Glauber dynamics of a lattice gas on the diamond chain

Every site of the diamond chain (each hub site has 4 slanted bonds; each side site has 2 slanted bonds and 1 vertical bond) has a particle (●) or none (○). A configuration's weight has a factor 0 per slanted bond with both ends occupied, 3/2 per vertical bond with both ends occupied, 3 per particle on hub sites and 1/5 per particle on side sites. At rate 1 each site is redrawn given the rest. Bound the generator's least nonzero decay rate Δ, for all large periodic systems whose length is a multiple of 6 cells.

All bounds and ranges are rounded outwards (lower limits down, upper ones up). The percentage width comes from the printed bounds.

Dobrushin's bound. A one-site difference between two coupled copies heals at rate 1. It spreads to a neighbour no faster than its influence, the total variation by which it changes that neighbour's law. So Δ ≥ 1 − Σ influence. Throughout, outside neighbours are treated as independent, even if shared or adjacent, which only adds cases. A site's law, as one neighbour (the partner) changes, with one row for each value of its odds:
other neighbours | odds ●:○ without the partner | P(●) if the partner is ●, ○ | influence
hub site, slanted bond:
slanted ●●● | 0:1 | 0, 0 | 0
slanted ○○○ | 3:1 | 0, 3/4 | 3/4
side site, slanted bond:
slanted ●, vertical ● | 0:1 | 0, 0 | 0
slanted ○, vertical ● | 3:10 | 0, 3/13 | 3/13
slanted ○, vertical ○ | 1:5 | 0, 1/6 | 1/6
side site, vertical bond:
slanted ●● | 0:1 | 0, 0 | 0
slanted ○○ | 1:5 | 3/13, 1/6 | 5/78
Here weighting hub and side sites 3:4 multiplies each term by the neighbour's weight over the site's, and 1 − max((16/3)·3/13, (3/2)·3/4 + 1·5/78) is −3/13, so it fails.

Pairs. Minus the generator is a sum H of projectors hₓ = 1 − (conditional average over site x), which commute unless adjacent, so H² ≥ H + Σ{h,h′} over bonds. Also {h,h′} ≥ −c(th + h′/t) for any t > 0, with c the two sites' maximal correlation given the rest. The largest distinct values:
bond | their odds without each other | joint weights | c²
slanted | 3:1, 3:10 | [[0,30], [3,10]] | 90²/(30·13·3·40) = 9/52
slanted | 3:1, 1:5 | [[0,15], [1,5]] | 15²/(15·6·1·20) = 1/8
vertical | 1:5, 1:5 | [[3,10], [10,50]] | 50²/(13·60·13·60) = 25/6084
So c ≤ 0.4161 on slanted bonds and 5/78 on vertical bonds. Then weighting hub and side sites 7:5 multiplies each term by the neighbour's weight over the site's, and 1 − max((20/7)·0.4161, (14/5)·0.4161 + 1·5/78) is about −0.23, so it fails.

Clusters. A semidefinite program shares the products in H² among the bonds and the connected sets of k sites, so that each set's Σb{h,h′} + Σah is ≥ 0 for every boundary. Then Δ ≥ 1 − Σa, summed over the sets that contain a site.
k | shapes | boundary cases | Δ ≥ (each a constant) | Δ ≥ (each a depends on the neighbours) | unknowns in the latter | seconds
2 | 2 | 7 | fails (≈ −0.21) | fails (≈ −0.086) | 5 | 0.01
3 | 3 | 29 | 0.135 | 0.225 | 20 | 0.02
4 | 3 | 51 | 0.310 | 0.310 | 32 | 0.05
5 | 5 | 111 | 0.325 | 0.325 | 58 | 0.2
Without the positive products of non-neighbours, k = 5 gives 0.0997.

Upper bound. Δ ≤ ⟨H²⟩/⟨H⟩ for any test function. Take Σεₓuₓ, with u = 1, 0 on ●, ○ and ε changing sign across slanted bonds only, of size 1:3 on hub and side sites. With dₓ = hₓuₓ, the ratio is 1 + 2Σ_bonds Re(ε*ε′)⟨dd′⟩/Σ_sites |ε|²⟨d²⟩. Each average lies between its extremes over all boundary conditions of a surrounding patch:
patch | ⟨d²⟩ hub | ⟨d²⟩ side | ⟨dd′⟩ slanted | ⟨dd′⟩ vertical | Δ ≤
6 sites (0.01 s) | 0.146 to 0.183 | 0.0129 to 0.0606 | 0.0067 to 0.0281 | −0.00389 to −0.00082 | 0.863
10 sites (0.02 s) | 0.16 to 0.177 | 0.0151 to 0.0218 | 0.00729 to 0.00956 | −0.0014 to −0.00096 | 0.663
14 sites (0.04 s) | 0.173 to 0.176 | 0.0151 to 0.0158 | 0.00788 to 0.00953 | −0.00102 to −0.00096 | 0.552
20 sites (0.5 s) | 0.1755 to 0.1758 | 0.01529 to 0.01536 | 0.00798 to 0.00812 | −0.000985 to −0.00098 | 0.538
Per cell, the last is 1 + (−24·0.00798 − 18·0.00098)/(0.1758 + 18·0.01536). So 0.325 ≤ Δ ≤ 0.538, a width of 40% of the upper bound.